Barta and Temple with polynomials for a quadratic-plus-quartic potential in a disc

(a) A particle in the unit disc, with ψ = 0 on the boundary, has H = −∇² + V with V = 4r² − 4r⁴ (ħ²/2m = 1). E₀ is its lowest energy. Enclose E₀.
(b) As in (a), with V = 4r² − 12r⁴.
(c) As in (a), with V = 4r² − 20r⁴.

Bounds are rounded outwards (lower ones down, upper ones up), the second level without V is rounded down, and energy variances are rounded up. Gaps and percentages come from the rounded numbers as printed.

(a) The ground state has no node, so work among radial states. Here ∇²ψ = ψ″ + ψ′/r, with weight r.

If ψ > 0 inside, Barta's inequality gives E₀ ≥ inf U, where U = Hψ/ψ.

For ψ = (1 − r²)(1 − r²/3) = 1 − 4r²/3 + r⁴/3, Hψ = 16/3 − 4r²/3 − 28r⁴/3 + 20r⁶/3 − 4r⁸/3, and
  (3 − r²)(U − 16/3) = 52r²/3 − 16r⁴ + 4r⁶ = 4r²(r² − 2)² + 4r²/3 ≥ 0
so E₀ ≥ 16/3 > 5.3333.

For ψ = (1 − r²)(1 − 11r²/20 + r⁴/5) = 1 − 31r²/20 + 3r⁴/4 − r⁶/5, Hψ = 31/5 − 8r² − 3r⁴ + 46r⁶/5 − 19r⁸/5 + 4r¹⁰/5, and
  (1 − r)(1 + r)(20 − 11r² + 4r⁴)(U − 92/15) = 4/3 + 452r²/15 − 152r⁴ + 3128r⁶/15 − 76r⁸ + 16r¹⁰ = r²(r² − 1/2)²[16(r² − 15/8)² + 5297/60] + (27/4)(r² − 4/9)² + 47r⁴/60 ≥ 0
so E₀ ≥ 92/15 > 6.1333.

Without V the second level of this sector is j² > 30, with j the second zero of the Bessel function of order 0. As
  V = 4r² − 4r⁴ = 4r²(1 − r²) ≥ 0
H's second level is E₁ ≥ 30 = ρ. If E₁ ≥ ρ, then (H − E₀)(H − ρ) ≥ 0, so a state of mean energy η < ρ and variance σ² gives Temple's bounds η − σ²/(ρ − η) ≤ E₀ ≤ η.

For ψ = 1 − 8r²/5 + 4r⁴/5 − r⁶/5, (H − 6)ψ = 2/5 + 4r²/5 − 8r⁴ + 54r⁶/5 − 4r⁸ + 4r¹⁰/5. Averaging over the normalized measure, ⟨rⁿ⟩ = 2/(n + 2). Then
  ‖ψ‖² = ⟨1 − 16r²/5 + 104r⁴/25 − 74r⁶/25 + 32r⁸/25 − 8r¹⁰/25 + r¹²/25⟩ = 1 − 8/5 + 104/75 − 37/50 + 32/125 − 4/75 + 1/175 = 1339/5250
  (ψ, (H − 6)ψ) = ⟨2/5 + 4r²/25 − 224r⁴/25 + 604r⁶/25 − 696r⁸/25 + 436r¹⁰/25 − 166r¹²/25 + 36r¹⁴/25 − 4r¹⁶/25⟩ = 2/5 + 2/25 − 224/75 + 151/25 − 696/125 + 218/75 − 166/175 + 9/50 − 4/225 = 1349/15750
  ‖(H − 6)ψ‖² = ⟨4/25 + 16r²/25 − 144r⁴/25 − 104r⁶/25 + 1952r⁸/25 − 4464r¹⁰/25 + 4548r¹²/25 − 496r¹⁴/5 + 832r¹⁶/25 − 32r¹⁸/5 + 16r²⁰/25⟩ = 4/25 + 8/25 − 48/25 − 26/25 + 1952/125 − 744/25 + 4548/175 − 62/5 + 832/225 − 16/25 + 16/275 = 6976/86625
so η = 6 + (1349/15750)/(1339/5250) = 25451/4017 and σ² = (6976/86625)/(1339/5250) − (1349/4017)² < 0.203. Thus E₀ ≥ 25451/4017 − 0.203/(30 − 25451/4017) > 6.3272.

So 6.3272 ≤ E₀ ≤ 6.3359, a gap of 0.15% of the kinetic energy (5.79). Numerically (uncertified) E₀ ≈ 6.33433. On the same scale the lower bounds 5.3333, 6.1333 and 6.3272 miss it by 17%, 3.5% and 0.12%, and the upper by 0.027%.

(b) For ψ = (1 − r²)(1 − r²/4) = 1 − 5r²/4 + r⁴/4, Hψ = 5 − 17r⁴ + 16r⁶ − 3r⁸, and
  (2 − r)(1 − r)(1 + r)(2 + r)(U − 5) = 25r² − 73r⁴ + 64r⁶ − 12r⁸ = r²(r² − 2/3)²(48 − 12r²) + (11/3)r²(1 − r²) ≥ 0
so E₀ ≥ 5.

For ψ = (1 − r²)(1 − r²/3 + r⁴/6) = 1 − 4r²/3 + r⁴/2 − r⁶/6, Hψ = 16/3 − 4r² − 34r⁴/3 + 18r⁶ − 20r⁸/3 + 2r¹⁰, and
  (1 − r)(1 + r)(6 − 2r² + r⁴)(U − 16/3) = 56r²/3 − 84r⁴ + 340r⁶/3 − 40r⁸ + 12r¹⁰ = r²(r² − 1/2)²[12(r² − 7/6)² + 50] + 16r²(r² − 1/3)² + 11r²/36 ≥ 0
so E₀ ≥ 16/3 > 5.3333.

As
  V + 8 = 8 + 4r² − 12r⁴ = (1 − r²)(8 + 12r²) ≥ 0
H's second level is E₁ ≥ 30 − 8 = 22 = ρ.

For ψ = 1 − 5r²/4 + r⁴/4, (H − 6)ψ = −1 + 15r²/2 − 37r⁴/2 + 16r⁶ − 3r⁸. Averaging over the normalized measure, ⟨rⁿ⟩ = 2/(n + 2). Then
  ‖ψ‖² = ⟨1 − 5r²/2 + 33r⁴/16 − 5r⁶/8 + r⁸/16⟩ = 1 − 5/4 + 11/16 − 5/32 + 1/80 = 47/160
  (ψ, (H − 6)ψ) = ⟨−1 + 35r²/4 − 225r⁴/8 + 41r⁶ − 221r⁸/8 + 31r¹⁰/4 − 3r¹²/4⟩ = −1 + 35/8 − 75/8 + 41/4 − 221/40 + 31/24 − 3/28 = −19/210
  ‖(H − 6)ψ‖² = ⟨1 − 15r² + 373r⁴/4 − 619r⁶/2 + 2353r⁸/4 − 637r¹⁰ + 367r¹² − 96r¹⁴ + 9r¹⁶⟩ = 1 − 15/2 + 373/12 − 619/8 + 2353/20 − 637/6 + 367/7 − 12 + 1 = 101/840
so η = 6 + (−19/210)/(47/160) = 5618/987 and σ² = (101/840)/(47/160) − (304/987)² < 0.315. Thus E₀ ≥ 5618/987 − 0.315/(22 − 5618/987) > 5.6726.

So 5.6726 ≤ E₀ ≤ 5.6920, a gap of 0.33% of the kinetic energy (5.80). Numerically (uncertified) E₀ ≈ 5.68795. On the same scale the lower bounds 5.0000, 5.3333 and 5.6726 miss it by 12%, 6.1% and 0.26%, and the upper by 0.070%.

(c) For ψ = (1 − r²)(1 − r²/12) = 1 − 13r²/12 + r⁴/12, Hψ = 13/3 + 8r²/3 − 73r⁴/3 + 22r⁶ − 5r⁸/3, and
  (1 − r)(1 + r)(12 − r²)(U − 13/3) = 265r²/3 − 889r⁴/3 + 264r⁶ − 20r⁸ = r²(r² − 1/2)²(3011/33 − 20r²) + (5041/33)r²(r² − 93/142)² ≥ 0
so E₀ ≥ 13/3 > 4.333.

As
  V + 16 = 16 + 4r² − 20r⁴ = (1 − r²)(16 + 20r²) ≥ 0
H's second level is E₁ ≥ 30 − 16 = 14 = ρ.

For ψ = 1 − 6r²/5 + r⁴/5, (H − 5)ψ = −1/5 + 34r²/5 − 129r⁴/5 + 124r⁶/5 − 4r⁸. Averaging over the normalized measure, ⟨rⁿ⟩ = 2/(n + 2). Then
  ‖ψ‖² = ⟨1 − 12r²/5 + 46r⁴/25 − 12r⁶/25 + r⁸/25⟩ = 1 − 6/5 + 46/75 − 3/25 + 1/125 = 113/375
  (ψ, (H − 5)ψ) = ⟨−1/5 + 176r²/25 − 34r⁴ + 1428r⁶/25 − 973r⁸/25 + 244r¹⁰/25 − 4r¹²/5⟩ = −1/5 + 88/25 − 34/3 + 357/25 − 973/125 + 122/75 − 4/35 = −13/2625
  ‖(H − 5)ψ‖² = ⟨1/25 − 68r²/25 + 1414r⁴/25 − 1804r⁶/5 + 25113r⁸/25 − 33352r¹⁰/25 + 20536r¹²/25 − 992r¹⁴/5 + 16r¹⁶⟩ = 1/25 − 34/25 + 1414/75 − 451/5 + 25113/125 − 16676/75 + 20536/175 − 124/5 + 16/9 = 1709/7875
so η = 5 + (−13/2625)/(113/375) = 3942/791 and σ² = (1709/7875)/(113/375) − (13/791)² < 0.72. Thus E₀ ≥ 3942/791 − 0.72/(14 − 3942/791) > 4.903.

So 4.903 ≤ E₀ ≤ 4.984, a gap of 1.4% of the kinetic energy (5.88). Numerically (uncertified) E₀ ≈ 4.9766. On the same scale the lower bounds 4.333 and 4.903 miss it by 11% and 1.3%, and the upper by 0.13%.